Kerr modes with pair creation on an infinite decorated chain of three sites per cell

The a are boson annihilation operators, with no limit on the numbers n = a†a. H is the sum of h over all shifts of the site numbers by multiples of 3. Enclose the ground-state energy per cell, e₀, for
  (a) h = −4a₁†a₁ + a₂†a₂ − 4a₃†a₃ + a₁†²a₁² + 2a₂†²a₂² + a₃†²a₃² − (4a₁ + 4a₁a₂ + 4a₁a₄ + 6a₂a₃ + 4a₂a₆ + h.c.)
  (b) h = −4a₁†a₁ + 4a₂†a₂ − 4a₃†a₃ + a₁†²a₁² + 3a₂†²a₂² + 3a₃†²a₃² − (8a₁ + 4a₂ + 8a₃ + 6a₁a₂ + 6a₁a₄ + 6a₂a₃ + 2a₂a₆ + h.c.)
  (c) h = 4a₁†a₁ − 4a₂†a₂ + 2a₁†²a₁² + a₂†²a₂² + a₃†²a₃² − (12a₁ + 8a₂ + 12a₃ + a₁a₂ + 3a₁a₄ + a₂a₃ + 2a₂a₆ + h.c.)
  (d) h = −8a₁†a₁ − 8a₂†a₂ − 8a₃†a₃ + a₁†²a₁² + a₂†²a₂² + a₃†²a₃² − (3a₁ + 2a₂ + 2a₃ + 4a₁a₂ + a₁a₄ + 2a₂a₃ + 4a₂a₆ + h.c.)

Bounds are rounded outwards (lower ones down, upper ones up). Percentages come from the rounded numbers as printed.

(a) With |A|² = A†A, put each term that changes the n's into a square:
  (1/3)|3a₁ − 4a₂†|² = 16/3 + 3a₁†a₁ + (16/3)a₂†a₂ − (4a₁a₂ + h.c.)
  4|a₁ − a₄†|² = 4 + 4a₁†a₁ + 4a₄†a₄ − (4a₁a₄ + h.c.)
  (3/10)|5a₂ − 4a₃†|² = 24/5 + (15/2)a₂†a₂ + (24/5)a₃†a₃ − (6a₂a₃ + h.c.)
  (1/5)|5a₂ − 4a₆†|² = 16/5 + 5a₂†a₂ + (16/5)a₆†a₆ − (4a₂a₆ + h.c.)
  (4/3)|−3 + a₁|² = 12 + (4/3)a₁†a₁ − (4a₁ + h.c.)
Since a†²a² = n(n − 1), what is left, up to shifts, is −88/3 and a function of each whole number n:
  n₁(n₁ − 1) − (49/3)n₁ ≥ −75, at n₁ = 9
  2n₂(n₂ − 1) − (101/6)n₂ ≥ −265/6, at n₂ = 5
  n₃(n₃ − 1) − 12n₃ ≥ −42, at n₃ = 6
The squares are nonnegative, so adding all this gives e₀ ≥ −381/2 = −190.5.

For an upper bound, take coherent states with α = (3, 2, 2.5) in every cell, which replace each a and a† by its α. Then ⟨h⟩ = −4·9 + 4 − 4·6.25 + 81 + 2·16 + 39.0625 − 8·3 − 8·6 − 8·9 − 12·5 − 8·5 = −148.9375.

Hence −190.5 ≤ e₀ ≤ −148.9375, a gap of 28% of the trial energy's depth below the vacuum (at 0).

(b) Take
  (2/5)|3a₁ − 5a₂†|² = 10 + (18/5)a₁†a₁ + 10a₂†a₂ − (6a₁a₂ + h.c.)
  6|a₁ − a₄†|² = 6 + 6a₁†a₁ + 6a₄†a₄ − (6a₁a₄ + h.c.)
  6|a₂ − a₃†|² = 6 + 6a₂†a₂ + 6a₃†a₃ − (6a₂a₃ + h.c.)
  2|a₂ − a₆†|² = 2 + 2a₂†a₂ + 2a₆†a₆ − (2a₂a₆ + h.c.)
  (8/3)|−3 + a₁|² = 24 + (8/3)a₁†a₁ − (8a₁ + h.c.)
  2|−2 + a₂|² = 8 + 2a₂†a₂ − (4a₂ + h.c.)
  4|−2 + a₃|² = 16 + 4a₃†a₃ − (8a₃ + h.c.)
What is left, up to shifts, is −72 and
  n₁(n₁ − 1) − (334/15)n₁ ≥ −676/5, at n₁ = 12
  3n₂(n₂ − 1) − 16n₂ ≥ −30, at n₂ = 3
  3n₃(n₃ − 1) − 16n₃ ≥ −30, at n₃ = 3
So e₀ ≥ −1336/5 = −267.2.

For an upper bound, take coherent states with α = (3.2, 1.8, 1.6) in every cell. Then ⟨h⟩ = −4·10.24 + 4·3.24 − 4·2.56 + 104.8576 + 3·10.4976 + 3·6.5536 − 16·3.2 − 8·1.8 − 16·1.6 − 12·5.76 − 12·10.24 − 12·2.88 − 4·2.88 = −211.5088.

Hence −267.2 ≤ e₀ ≤ −211.5088, a gap of 26% of the trial energy's depth below the vacuum (at 0).

(c) Take
  (1/6)|3a₁ − 2a₂†|² = 2/3 + (3/2)a₁†a₁ + (2/3)a₂†a₂ − (a₁a₂ + h.c.)
  3|a₁ − a₄†|² = 3 + 3a₁†a₁ + 3a₄†a₄ − (3a₁a₄ + h.c.)
  |a₂ − a₃†|² = 1 + a₂†a₂ + a₃†a₃ − (a₂a₃ + h.c.)
  2|a₂ − a₆†|² = 2 + 2a₂†a₂ + 2a₆†a₆ − (2a₂a₆ + h.c.)
  (4/5)|−5 + 3a₁|² = 20 + (36/5)a₁†a₁ − (12a₁ + h.c.)
  (4/5)|−5 + 2a₂|² = 20 + (16/5)a₂†a₂ − (8a₂ + h.c.)
  6|−2 + a₃|² = 24 + 6a₃†a₃ − (12a₃ + h.c.)
What is left, up to shifts, is −212/3 and
  2n₁(n₁ − 1) − (107/10)n₁ ≥ −201/10, at n₁ = 3
  n₂(n₂ − 1) − (163/15)n₂ ≥ −176/5, at n₂ = 6
  n₃(n₃ − 1) − 9n₃ ≥ −25, at n₃ = 5
So e₀ ≥ −4529/30 ≥ −150.9667.

For an upper bound, take coherent states with α = (1.6, 2.4, 2.2) in every cell. Then ⟨h⟩ = 4·2.56 − 4·5.76 + 2·6.5536 + 33.1776 + 23.4256 − 24·1.6 − 16·2.4 − 24·2.2 − 2·3.84 − 6·2.56 − 2·5.28 − 4·5.28 = −127.4096.

Hence −150.9667 ≤ e₀ ≤ −127.4096, a gap of 18% of the trial energy's depth below the vacuum (at 0).

(d) Take
  4|a₁ − a₂†|² = 4 + 4a₁†a₁ + 4a₂†a₂ − (4a₁a₂ + h.c.)
  |a₁ − a₄†|² = 1 + a₁†a₁ + a₄†a₄ − (a₁a₄ + h.c.)
  2|a₂ − a₃†|² = 2 + 2a₂†a₂ + 2a₃†a₃ − (2a₂a₃ + h.c.)
  4|a₂ − a₆†|² = 4 + 4a₂†a₂ + 4a₆†a₆ − (4a₂a₆ + h.c.)
  |−3 + a₁|² = 9 + a₁†a₁ − (3a₁ + h.c.)
  (2/3)|−3 + a₂|² = 6 + (2/3)a₂†a₂ − (2a₂ + h.c.)
  (2/3)|−3 + a₃|² = 6 + (2/3)a₃†a₃ − (2a₃ + h.c.)
What is left, up to shifts, is −32 and
  n₁(n₁ − 1) − 15n₁ ≥ −64, at n₁ = 8
  n₂(n₂ − 1) − (56/3)n₂ ≥ −290/3, at n₂ = 10
  n₃(n₃ − 1) − (44/3)n₃ ≥ −184/3, at n₃ = 8
So e₀ ≥ −254.

For an upper bound, take coherent states with α = (2.8, 3, 2.8) in every cell. Then ⟨h⟩ = −8·7.84 − 8·9 − 8·7.84 + 61.4656 + 81 + 61.4656 − 6·2.8 − 4·3 − 4·2.8 − 8·8.4 − 2·7.84 − 4·8.4 − 8·8.4 = −217.1888.

Hence −254 ≤ e₀ ≤ −217.1888, a gap of 17% of the trial energy's depth below the vacuum (at 0).